Uncertainty principles compared for a quadratic-plus-octic potential in two dimensions

(a) A particle in two dimensions has H = −∇² + V with V = 2r⁸ − r²/2 (ħ²/2m = 1). E₀ is its lowest energy with angular momentum ℓ = 3. Find which inequalities for the kinetic energy T bound E₀, and how well.
(b) As in (a), with V = 2r⁸ − 2r².
(c) As in (a), with V = 2r⁸ − 4r².

Bounds are rounded outwards (lower ones down, upper ones up). Gaps and percentages come from the rounded numbers as printed.

(a) Writing ψ = r³e^(3iθ)f(r) makes f a radial function in 8 dimensions, with ∇²f = f″ + 7f′/r and weight r⁷.

The radial field r^q has divergence (q + 7)r^(q − 1), so Cauchy–Schwarz gives 4T⟨r^(2q)⟩ ≥ (q + 7)²⟨r^(q − 1)⟩². The power means ⟨r^k⟩^(1/k) grow with k.

Hardy, q = −1. T ≥ 9⟨1/r²⟩, so H ≥ U = 2r⁸ − r²/2 + 9/r², and
  r²(U − 52/5) = 2r¹⁰ − r⁴/2 − 52r²/5 + 9 = (r² − 1)²(2r⁶ + 4r⁴ + 6r² + 13/5) + (49/10)(r² − 8/7)² ≥ 0
gives E₀ ≥ 52/5 = 10.4.

Coulomb, q = 0. With s = 1/⟨1/r⟩, T ≥ 49/(4s²). But ⟨r²⟩ ≥ s² points the wrong way for −r²/2, so the minimum of 2s⁸ − s²/2 + 49/(4s²), about 13.51, is not shown to be a bound.

Heisenberg, q = 1. With s = √⟨r²⟩, T ≥ 16/s², while ⟨r⁸⟩ ≥ s⁸ and ⟨r²⟩ = s². So ⟨H⟩ ≥ F = 2s⁸ − s²/2 + 16/s², and
  s²(F − 50/3) = 2s¹⁰ − s⁴/2 − 50s²/3 + 16 = (s² − 7/6)²(2s⁶ + 14s⁴/3 + 49s²/6 + 605/54) + (s² − 5/6)² + 17s²/648 + 109/1944 ≥ 0
gives E₀ ≥ 50/3 > 16.6.

Upper bound. The mean energy of any trial state is at least E₀. The state f = e^(−ar²/2) has ⟨rⁿ⁺²⟩/⟨rⁿ⟩ = (n + 8)/(2a), and kinetic energy 4a. So ⟨H⟩ = 4a + 1680/a⁴ − 2/a, which has a minimum near a = 4.39, and a = 4 gives E₀ ≤ 16 + 105/16 − 1/2 = 353/16 < 22.1.

A more flexible state does better. Take f = (1 + 6r²)φ with φ = e^(−3r²), so that f′/φ = 6r − 36r³. Averaging over the normalized φ², ⟨rⁿ⁺²⟩/⟨rⁿ⟩ = (n + 8)/12, so ⟨r²⟩ = 2/3, ⟨r⁴⟩ = 5/9, ⟨r⁶⟩ = 5/9, ⟨r⁸⟩ = 35/54, ⟨r¹⁰⟩ = 70/81 and ⟨r¹²⟩ = 35/27. Then
  norm = ⟨36r⁴ + 12r² + 1⟩ = 20 + 8 + 1 = 29
  kinetic = ⟨1296r⁶ − 432r⁴ + 36r²⟩ = 720 − 240 + 24 = 504
  potential = ⟨72r¹² + 24r¹⁰ + 2r⁸ − 18r⁶ − 6r⁴ − r²/2⟩ = 280/3 + 560/27 + 35/27 − 10 − 10/3 − 1/3 = 2746/27
and E₀ ≤ (504 + 2746/27)/29 = 16354/783 < 20.9.

So 16.6 ≤ E₀ ≤ 20.9, a gap of 21% of the height above the bottom of the well (20.7). Numerically (uncertified) E₀ ≈ 20.60. On the same scale the lower bounds 10.4 and 16.6 miss it by 49% and 19%, and the upper bounds 22.1 and 20.9 by 7.2% and 1.4%.

(b) Hardy, q = −1. T ≥ 9⟨1/r²⟩, so H ≥ U = 2r⁸ − 2r² + 9/r², and
  r²(U − 26/3) = 2r¹⁰ − 2r⁴ − 26r²/3 + 9 = r²(r² − 1)²(2r⁴ + 4r² + 6) + 6(r² − 11/9)² + 1/27 ≥ 0
gives E₀ ≥ 26/3 > 8.66.

Coulomb, q = 0. With s = 1/⟨1/r⟩, T ≥ 49/(4s²). But ⟨r²⟩ ≥ s² points the wrong way for −2r², so the minimum of 2s⁸ − 2s² + 49/(4s²), about 11.84, is not shown to be a bound.

Heisenberg, q = 1. With s = √⟨r²⟩, T ≥ 16/s², while ⟨r⁸⟩ ≥ s⁸ and ⟨r²⟩ = s². So ⟨H⟩ ≥ F = 2s⁸ − 2s² + 16/s², and
  s²(F − 376/25) = 2s¹⁰ − 2s⁴ − 376s²/25 + 16 = (s² − 6/5)²(2s⁶ + 24s⁴/5 + 216s²/25 + 18282/2375) + (392/95)(s² − 191/175)² ≥ 0
gives E₀ ≥ 376/25 = 15.04.

Upper bound. The state f = e^(−ar²/2) has ⟨rⁿ⁺²⟩/⟨rⁿ⟩ = (n + 8)/(2a), and kinetic energy 4a. So ⟨H⟩ = 4a + 1680/a⁴ − 8/a, which has a minimum near a = 4.33, and a = 4 gives E₀ ≤ 16 + 105/16 − 2 = 329/16 < 20.57.

A more flexible state does better. Take f = (1 + 9r²)φ with φ = e^(−3r²), so that f′/φ = 12r − 54r³. Averaging over the normalized φ², ⟨rⁿ⁺²⟩/⟨rⁿ⟩ = (n + 8)/12, so ⟨r²⟩ = 2/3, ⟨r⁴⟩ = 5/9, ⟨r⁶⟩ = 5/9, ⟨r⁸⟩ = 35/54, ⟨r¹⁰⟩ = 70/81 and ⟨r¹²⟩ = 35/27. Then
  norm = ⟨81r⁴ + 18r² + 1⟩ = 45 + 12 + 1 = 58
  kinetic = ⟨2916r⁶ − 1296r⁴ + 144r²⟩ = 1620 − 720 + 96 = 996
  potential = ⟨162r¹² + 36r¹⁰ + 2r⁸ − 162r⁶ − 36r⁴ − 2r²⟩ = 210 + 280/9 + 35/27 − 90 − 20 − 4/3 = 3539/27
and E₀ ≤ (996 + 3539/27)/58 = 30431/1566 < 19.44.

So 15.04 ≤ E₀ ≤ 19.44, a gap of 22% of the height above the bottom of the well (20.0). Numerically (uncertified) E₀ ≈ 19.099. On the same scale the lower bounds 8.66 and 15.04 miss it by 52% and 20%, and the upper bounds 20.57 and 19.44 by 7.4% and 1.7%.

(c) Hardy, q = −1. T ≥ 9⟨1/r²⟩, so H ≥ U = 2r⁸ − 4r² + 9/r², and
  r²(U − 13/2) = 2r¹⁰ − 4r⁴ − 13r²/2 + 9 = (r² − 9/8)²(2r⁶ + 9r⁴/2 + 608r²/81 + 64/9) + 227r⁶/2592 + 95r⁴/1152 ≥ 0
gives E₀ ≥ 13/2 = 6.5.

Coulomb, q = 0. With s = 1/⟨1/r⟩, T ≥ 49/(4s²). But ⟨r²⟩ ≥ s² points the wrong way for −4r², so the minimum of 2s⁸ − 4s² + 49/(4s²), about 9.538, is not shown to be a bound.

Heisenberg, q = 1. With s = √⟨r²⟩, T ≥ 16/s², while ⟨r⁸⟩ ≥ s⁸ and ⟨r²⟩ = s². So ⟨H⟩ ≥ F = 2s⁸ − 4s² + 16/s², and
  s²(F − 101/8) = 2s¹⁰ − 4s⁴ − 101s²/8 + 16 = s²(s² − 5/4)²(2s⁴ + 5s² + 75/8) + (93/8)(s² − 3491/2976)² + 2615/761856 ≥ 0
gives E₀ ≥ 101/8 > 12.6.

Upper bound. The state f = e^(−ar²/2) has ⟨rⁿ⁺²⟩/⟨rⁿ⟩ = (n + 8)/(2a), and kinetic energy 4a. So ⟨H⟩ = 4a + 1680/a⁴ − 16/a, which has a minimum near a = 4.24, and a = 4 gives E₀ ≤ 16 + 105/16 − 4 = 297/16 < 18.6.

A more flexible state does better. Take f = (1 + 12r²)φ with φ = e^(−3r²), so that f′/φ = 18r − 72r³. Averaging over the normalized φ², ⟨rⁿ⁺²⟩/⟨rⁿ⟩ = (n + 8)/12, so ⟨r²⟩ = 2/3, ⟨r⁴⟩ = 5/9, ⟨r⁶⟩ = 5/9, ⟨r⁸⟩ = 35/54, ⟨r¹⁰⟩ = 70/81 and ⟨r¹²⟩ = 35/27. Then
  norm = ⟨144r⁴ + 24r² + 1⟩ = 80 + 16 + 1 = 97
  kinetic = ⟨5184r⁶ − 2592r⁴ + 324r²⟩ = 2880 − 1440 + 216 = 1656
  potential = ⟨288r¹² + 48r¹⁰ + 2r⁸ − 576r⁶ − 96r⁴ − 4r²⟩ = 1120/3 + 1120/27 + 35/27 − 320 − 160/3 − 8/3 = 361/9
and E₀ ≤ (1656 + 361/9)/97 = 15265/873 < 17.5.

So 12.6 ≤ E₀ ≤ 17.5, a gap of 25% of the height above the bottom of the well (19.4). Numerically (uncertified) E₀ ≈ 17.05. On the same scale the lower bounds 6.5 and 12.6 miss it by 54% and 23%, and the upper bounds 18.6 and 17.5 by 8.0% and 2.3%.